The band edge of a layered potential

(a) A particle on the line has H = −d²/dx² + V (ħ²/2m = 1). V is periodic, and each period has layers of widths w = (1, 1, 1/4, 1/2, 1/4) and heights h = (0, 4, 8, 4, 8). Enclose the bottom E₀ of the spectrum.
(b) As in (a), with h = (0, 10, 8, 4, 8).
(c) As in (a), with h = (0, 16, 8, 4, 8).

Bounds are rounded outwards (lower ones down, upper ones up), the free gap is rounded down, and the rank-one test's sum is rounded up. Percentages come from the rounded numbers as printed.

(a) The bottom belongs to a periodic function, and H ≥ V + W′ − W² for any W. The mean of V is μ = (4 + 2 + 2 + 2)/3 = 10/3, an upper bound. With W′ = μ − V, W passes the interfaces at 0, 10/3, 8/3, 3/2, 7/6, 0 plus a constant, so centring it gives E₀ ≥ 10/3 − (5/3)² = 5/9 > 0.555.

On one period −d²/dx² ≥ Δ(1 − |1⟩⟨1|), with Δ ≤ 4π²/(Σw)², the free gap, and |1⟩ the normalized constant. By Cauchy–Schwarz, H ≥ E if E < Δ and Σw/(h + Δ − E) ≤ Σw/Δ. Here 4π²/9 > 13/3 = Δ, and E = 9/5 passes the rank-one test: 15/38 + 15/98 + 15/632 + 15/196 + 15/632 ≤ 0.672 ≤ 9/13. So E₀ ≥ 9/5 = 1.8.

For an upper bound let g be periodic with mean zero and g″ = V − μ, so that ∫Vg = −∫g′². At depth t in each layer, the first-order correction is
  g = 13/144 + 2t − 5t²/3: ∫g′² = 28/27, ∫g² = 2147/6912
  g = 61/144 − 4t/3 + t²/3: ∫g′² = 28/27, ∫g² = 3503/34560
  g = −83/144 − 2t/3 + 7t²/3: ∫g′² = 13/432, ∫g² = 269/2880
  g = −43/72 + t/2 + t²/3: ∫g′² = 49/216, ∫g² = 1787/17280
  g = −19/72 + 5t/6 + 7t²/3: ∫g′² = 229/432, ∫g² = 11/1920
In all ∫g′² = 103/36, ∫g² = 10619/17280 and ∫(V − μ)g² = −2827/6480. So 1 + g gives E₀ ≤ 10/3 + (−103/36 − 2827/6480)/(3 + 10619/17280) < 2.422.

So 1.800 ≤ E₀ ≤ 2.422, a gap of 66% of the depth below V's mean (0.943). Numerically (uncertified) E₀ ≈ 2.3903. On the same scale the lower bounds 0.555 and 1.800 miss it by 195% and 63%, and the upper bounds 3.334 and 2.422 by 100% and 3.4%.

(b) The mean of V is μ = (10 + 2 + 2 + 2)/3 = 16/3, an upper bound. With W′ = μ − V, W passes the interfaces at 0, 16/3, 2/3, 0, 2/3, 0 plus a constant, so centring it gives E₀ ≥ 16/3 − (8/3)² = −16/9 > −1.78, no better than min V.

Here 4π²/9 > 13/3 = Δ, and E = 11/5 passes the rank-one test: 15/32 + 15/182 + 15/608 + 15/184 + 15/608 ≤ 0.683 ≤ 9/13. So E₀ ≥ 11/5 = 2.2.

At depth t in each layer, the first-order correction is
  g = 109/144 + 2t − 8t²/3: ∫g′² = 76/27, ∫g² = 28687/34560
  g = 13/144 − 10t/3 + 7t²/3: ∫g′² = 76/27, ∫g² = 25967/34560
  g = −131/144 + 4t/3 + 4t²/3: ∫g′² = 19/27, ∫g² = 6061/46080
  g = −71/144 + 2t − 2t²/3: ∫g′² = 38/27, ∫g² = 2087/69120
  g = 49/144 + 4t/3 + 4t²/3: ∫g′² = 19/27, ∫g² = 3461/46080
In all ∫g′² = 76/9, ∫g² = 62839/34560 and ∫(V − μ)g² = −166/405. So 1 + (2/3)g gives E₀ ≤ 16/3 + (−608/81 − 664/3645)/(3 + 62839/77760) < 3.32.

So 2.20 ≤ E₀ ≤ 3.32, a gap of 50% of the depth below V's mean (2.22). Numerically (uncertified) E₀ ≈ 3.117. On the same scale the lower bounds −1.78 and 2.20 miss it by 221% and 41%, and the upper bounds 5.34 and 3.32 by 100% and 9.1%.

(c) The mean of V is μ = (16 + 2 + 2 + 2)/3 = 22/3, an upper bound. With W′ = μ − V, W passes the interfaces at 0, 22/3, −4/3, −3/2, 1/6, 0 plus a constant, so centring it gives E₀ ≥ 22/3 − (53/12)² = −1753/144 > −12.18, no better than min V.

Here 4π²/9 > 13/3 = Δ, and E = 9/4 passes the rank-one test: 12/25 + 12/217 + 3/121 + 6/73 + 3/121 ≤ 0.668 ≤ 9/13. So E₀ ≥ 9/4 = 2.25.

At depth t in each layer, the first-order correction is
  g = 205/144 + 2t − 11t²/3: ∫g′² = 196/27, ∫g² = 60463/34560
  g = −35/144 − 16t/3 + 13t²/3: ∫g′² = 196/27, ∫g² = 80687/34560
  g = −179/144 + 10t/3 + t²/3: ∫g′² = 1261/432, ∫g² = 703/3840
  g = −7/18 + 7t/2 − 5t²/3: ∫g′² = 793/216, ∫g² = 233/1728
  g = 17/18 + 11t/6 + t²/3: ∫g′² = 397/432, ∫g² = 4069/11520
In all ∫g′² = 793/36, ∫g² = 20543/4320 and ∫(V − μ)g² = 5923/810. So 1 + (1/2)g gives E₀ ≤ 22/3 + (−793/48 + 5923/3240)/(3 + 20543/17280) < 3.83.

So 2.25 ≤ E₀ ≤ 3.83, a gap of 40% of the depth below V's mean (3.91). Numerically (uncertified) E₀ ≈ 3.423. On the same scale the lower bounds −12.18 and 2.25 miss it by 399% and 30%, and the upper bounds 7.34 and 3.83 by 100% and 10%.